Temple's bound for an excited level of BeH₇¹⁰⁺ as a piece of the diamond lattice

Nuclei 1–8, of charges 1, 1, 1, 1, 4, 1, 1, 1, are fixed at (0,0,1), (0,2,3), (1,1,2), (1,3,0), (2,2,1), (2,4,3), (3,3,2) and (4,4,1), in units of 0.8/√3. An electron in ℝ³, at distances r₁, …, r₈ from them, has H = −½Δ − 1/r₁ − 1/r₂ − 1/r₃ − 1/r₄ − 4/r₅ − 1/r₆ − 1/r₇ − 1/r₈ in atomic units. We enclose the lowest level E that transforms like x+y under Cs, about the centroid, from a trial function's mean ⟨H⟩ and variance σ².

Bounds are rounded outwards (lower ones down, upper ones up), and gaps come from the printed numbers. Each basis's ⟨H⟩ and Eckart's numerator are rounded up, and ρ and Eckart's denominator down.

The point group Cs makes the sites within {1,8}, {2,6} and {3,7} equivalent. The distances, which the sums use unrounded, are
site | to 1 | to 2 | to 3 | to 4 | to 5 | to 6 | to 7 | to 8 | others' charge/distance, summed
1 | 0 | 1.31 | 0.8 | 1.53 | 1.31 | 2.26 | 2.01 | 2.61 | 7.05
2 | 1.31 | 0 | 0.8 | 1.53 | 1.31 | 1.31 | 1.53 | 2.26 | 7.59
3 | 0.8 | 0.8 | 0 | 1.31 | 0.8 | 1.53 | 1.31 | 2.01 | 10.2
4 | 1.53 | 1.53 | 1.31 | 0 | 0.8 | 1.53 | 1.31 | 1.53 | 9.14
5 | 1.31 | 1.31 | 0.8 | 0.8 | 0 | 1.31 | 0.8 | 1.31 | 6.81

All trial functions below have E's symmetry. If ρ is at most the next level of that symmetry, then ⟨(H−E)(H−ρ)⟩ ≥ 0, so E ≥ ⟨H⟩ − σ²/(ρ − ⟨H⟩) once ⟨H⟩ < ρ. Birman–Schwinger with N Sturmian shells on each of the 8 sites and a bounded tail certifies these floors under the first three such levels:
N | lowest | second | third | time
2 | −11.0 | −9.43 | −9.27 | 30 ms
4 | −8.90 | −6.17 | −5.64 | 40 ms
6 | −8.74 | −5.92 | −5.41 | 0.2 s
8 | −8.72 | −5.89 | −5.39 | 0.8 s
10 | −8.714 | −5.874 | −5.384 | 4.0 s
So take ρ = −5.88.

As a first trial function u, add up
2e^(−4rᵢ²) + e^(−25rᵢ²) for i = 1, and its negative for i = 8;
−e^(−0.8rᵢ²) + 2e^(−4rᵢ²) + e^(−25rᵢ²) for i = 2, and its negative for i = 6;
6e^(−0.8rᵢ²) + 10e^(−4rᵢ²) for i = 3, and its negative for i = 7.
With T = −½Δ and V = T − H, normalized u has ⟨T⟩ = 3.12, ⟨V⟩ = 11.28, ‖Tu‖² = 19.07, 2⟨Tu,Vu⟩ = 86.29 and ⟨V²⟩ = 138.21. So ⟨H⟩ is in [−8.16, −8.15] and σ² = ‖Hu‖² − ⟨H⟩² ≈ 19.07 − 86.29 + 138.21 − 66.59, from unrounded integrals, is at most 4.42, which gives E ≥ −8.16 − 4.42/2.27 ≥ −10.2.

Now give each site Gaussians with exponents 0.08×2.5ʲ, j = 0–32 for s, 0–16 for p, 0–7 for d and 2–5 for f, and keep their combinations of that symmetry; the interval integrals take 43 s. Temple uses the Ritz vector, and Lehmann's bound is Temple's maximized over the basis, which grows in j or in angular momentum, whichever gives the smaller σ². The split is the percentage of σ² within 0.04 of a site, from 0.04 to 0.4, and beyond 0.4 (uncertified).
basis | size | ⟨H⟩ | σ² ≤ | split | Temple | Lehmann | its gap/(−E)
s, j≤4 | 15 | −8.254 | 3.93 | 20/49/31 | −9.91 | −9.69 | 16%
sp, j≤4 | 70 | −8.668 | 2.33 | 28/61/11 | −9.51 | −9.39 | 8.3%
sp, j≤7 | 112 | −8.705 | 0.619 | 77/17/6 | −8.93 | −8.89 | 2.1%
sp, j≤11 | 168 | −8.7061 | 0.153 | 60/15/25 | −8.761 | −8.752 | 0.53%
sp, j≤16 | 238 | −8.7061 | 0.0710 | 15/31/54 | −8.732 | −8.726 | 0.23%
spd, j≤16 | 390 | −8.70927 | 0.0106 | 90/4/6 | −8.7131 | −8.7129 | 0.042%
spd, j≤21 | 405 | −8.709271 | 0.00206 | 48/22/30 | −8.71000 | −8.70996 | 0.0079%
spdf, j≤21 | 513 | −8.709294 | 0.00115 | 84/8/8 | −8.70971 | −8.70969 | 0.0045%
spdf, j≤26 | 528 | −8.7092945 | 0.000300 | 39/31/30 | −8.709401 | −8.709384 | 0.0010%
spdf, j≤32 | 546 | −8.7092945 | 0.000209 | 11/45/44 | −8.709369 | −8.709352 | 0.00066%
In the last row Temple's bound is 0.000209/2.83 ≈ 7.4×10⁻⁵ under ⟨H⟩, and beats the Sturmian floor −8.714.

Raising the top exponent from 186265 to 1.8×10⁷ divides σ² by 5.1 and lifts Temple's bound by 0.0031, while the unrounded ⟨H⟩ moves by 2×10⁻⁹. A missing cusp costs variance in proportion to (charge × ψ)² at the site. The best ψ has |ψ| = 0.40 at {1,8}, |ψ| = 0.32 at {2,6}, |ψ| = 0.94 at {3,7}, |ψ| < 0.0001 at {4} and |ψ| < 0.0001 at {5}, which, counting every site, predicts shares of 14%, 9%, 77%, <1% and <1%; within 0.04 of the sites, the row spd, j≤16 has 14%, 9%, 77%, <1% and <1%.

Leaving out some of the 546 functions moves the two unrounded bounds as follows:
left out | ⟨H⟩ rises by | Lehmann falls by
j>11 | 1.8×10⁻⁶ | 0.028
exponents up to 0.2 | 1.1×10⁻⁷ | 5.1×10⁻⁷
p | 0.017 | 0.049
d | 0.0011 | 0.0061
f | 2.3×10⁻⁵ | 0.00027
those on {1,8} | 0.0031 | 0.022
those on {2,6} | 0.0021 | 0.0030
those on {3,7} | 0.018 | 0.16
those on {4} | 8.2×10⁻⁵ | 0.0011
those on {5} | 0.011 | 0.046

The second level's floor from N = 2, −9.43, is under E itself and can't serve as ρ. With ρ = −6.17 from N = 4, Temple's last gap would be 8.2×10⁻⁵ in place of 7.4×10⁻⁵. Lehmann's method with two levels under ρ = −5.39 gives E ≥ −8.709345. Its floor for the second level of this symmetry, with the second Ritz value, puts that level in [−5.86858, −5.86818], which is [2.84071, 2.84117] above E. By Eckart's inequality, at most (⟨H⟩ − E)/(ρ − E) ≤ 5.1×10⁻⁵/2.82 ≤ 1.9×10⁻⁵ of the last Ritz vector's squared norm lies outside the true state. Altogether −8.709345 ≤ E ≤ −8.7092945.